Rh¹⁷⁺ with a weaker or stronger exclusion principle

Rh¹⁷⁺ (nickel-like rhodium) has 28 electrons and a fixed nucleus, with H = Σᵢ(−½∇ᵢ² − 45/rᵢ) + W (continuum, nonrelativistic, atomic units), where W sums 1/rᵢⱼ over 378 pairs. Suppose that the electrons were fermions with g spin states: g = 2 is the real case, and g = 28 has the same lowest energy as bosons. Bound the lowest energy E(g) for g = 1, 2, 3, 4, 6 and 28.

Bounds on energies and on their ratios are rounded outwards (lower ones down, upper ones up). Gaps and percentages come from the printed numbers.

Without W, shell n holds gn² particles at −1012.5/n²:

g | shell populations | Σ 1/(2n²) | E(g) ≥
1 | 1, 4, 9, 14 | 31/16 | −3924
2 | 2, 8, 18 | 3 | −6075
3 | 3, 12, 13 | 67/18 | −7538
4 | 4, 16, 8 | 40/9 | −9000
6 | 6, 22 | 23/4 | −11644
28 | 28 | 14 | −28350

Smearing the 28 electrons to Gaussians of width s lowers their repulsion, and their difference from a screening charge (charges q shaped like exp(−r²/a²)) has a positive Coulomb energy. Dropping that square gives Onsager's inequality W ≥ Σᵢu(rᵢ) − D, with u(r) = maxₛ[Σq erf(r/√(a² + s²))/r − 1/(√(2π)s)] and D = ΣΣqq′/√(π(a² + a′²)). That leaves independent electrons, whose lowest levels we add up. This holds for every g, with g(2l + 1) places in each level of −½∇² − 45/r + u.

For g = 1, (q, a) = (1.1, 0.044), (3.5, 0.11), (7.6, 0.25), (15.7, 0.6) gives D ≤ 836.36 and, per electron, the lower bounds 1s −908.07, 2s −168.86, 2p³ −164.66, 3s −51.40, 3p³ −49.16, 3d⁵ −44.71, 4s −20.70, 4p³ −19.62, 4d⁵ −17.54, 4f⁵ −14.70, so E(1) ≥ −2234.10 − 836.36 ≥ −3071. Hartree–Fock for 1s 2s 2p³ 3s 3p³ 3d⁵ 4s 4p³ 4d⁵ 4f⁵ gives E(1) ≤ −3019.

For g = 2, (q, a) = (1.7, 0.033), (5.7, 0.095), (10.8, 0.25), (9.8, 0.4) gives D ≤ 1357.24 (the unrounded sum of self-energies near 34.9, 136, 186, 95.8 and cross terms near 109, 82.2, 46.8, 260, 153, 253) and, per electron, the lower bounds 1s² −852.18, 2s² −137.62, 2p⁶ −129.77, 3s² −38.12, 3p⁶ −34.86, 3d¹⁰ −28.74, so E(2) ≥ −3331.02 − 1357.24 ≥ −4689. Hartree–Fock for [Ar] 3d¹⁰ gives E(2) ≤ −4576.

For g = 3, (q, a) = (2.3, 0.029), (8.4, 0.094), (6, 0.21), (11.2, 0.4) gives D ≤ 1606.66 and, per electron, the lower bounds 1s³ −817.74, 2s³ −126.26, 2p⁹ −115.75, 3s³ −36.35, 3p⁹ −32.82, 3d −26.90, so E(3) ≥ −4305.08 − 1606.66 ≥ −5912. Hartree–Fock for 1s³ 2s³ 2p⁹ 3s³ 3p⁹ 3d gives E(3) ≤ −5756.

For g = 4, (q, a) = (2.2, 0.024), (3.6, 0.06), (12.7, 0.13), (9.4, 0.38) gives D ≤ 1987.40 and, per electron, the lower bounds 1s⁴ −781.53, 2s⁴ −112.12, 2p¹² −99.45, 3s⁴ −33.20, 3p⁴ −29.47, so E(4) ≥ −5018.68 − 1987.40 ≥ −7007. Hartree–Fock for 1s⁴ 2s⁴ 2p¹² 3s⁴ 3p⁴ gives E(4) ≤ −6803.

For g = 6, (q, a) = (1.8, 0.019), (3.6, 0.037), (11.9, 0.11), (10.6, 0.19) gives D ≤ 2749.63 and, per electron, the lower bounds 1s⁶ −722.85, 2s⁶ −90.17, 2p¹⁶ −75.00, so E(6) ≥ −6078.12 − 2749.63 ≥ −8828. Hartree–Fock for 1s⁶ 2s⁶ 2p¹⁶ gives E(6) ≤ −8533.

For g = 28, (q, a) = (4.1, 0.015), (15.1, 0.032), (8.7, 0.063) gives D ≤ 8464.98 (the unrounded sum of self-energies near 447, 2843, 479 and cross terms near 1977, 622, 2098) and, per electron, the lower bounds 1s²⁸ −407.50, so E(28) ≥ −11410.00 − 8464.98 ≥ −19875. Hartree–Fock for 1s²⁸ gives E(28) ≤ −18860. By hand, 28 copies of exp(−ζr) with ζ = 45 − 5 × 27/16 = 36.5625 give −28ζ²/2 ≤ −18715.

Each gap, split by evaluating the steps in the determinant, against its exchange and self-interaction energy X (uncertified):

g | gap | gap/upper bound's size | smearing loss | dropped square | the rest | X | gap/X
1 | 52 | 1.7% | 19 | 32 | 1 | 94.5 | 0.55
2 | 113 | 2.5% | 49 | 61 | 3 | 121 | 0.93
3 | 156 | 2.7% | 71 | 83 | 2 | 133 | 1.2
4 | 204 | 3.0% | 92 | 109 | 3 | 148 | 1.4
6 | 295 | 3.5% | 133 | 158 | 4 | 176 | 1.7
28 | 1015 | 5.4% | 414 | 589 | 12 | 309 | 3.3

Thomas–Fermi theory would make E proportional to g^(2/3), which ratios of the bounds can test.

g | (g/2)^(2/3) | E(g)/E(2), certified | that scaling is
1 | 0.630 | 0.643 to 0.672 | too small
3 | 1.310 | 1.227 to 1.292 | too large
4 | 1.587 | 1.450 to 1.532 | too large
6 | 2.080 | 1.819 to 1.930 | too large
28 | 5.809 | 4.022 to 4.344 | too large

So the exclusion principle costs Rh¹⁷⁺ between 14171 and 15299 hartree.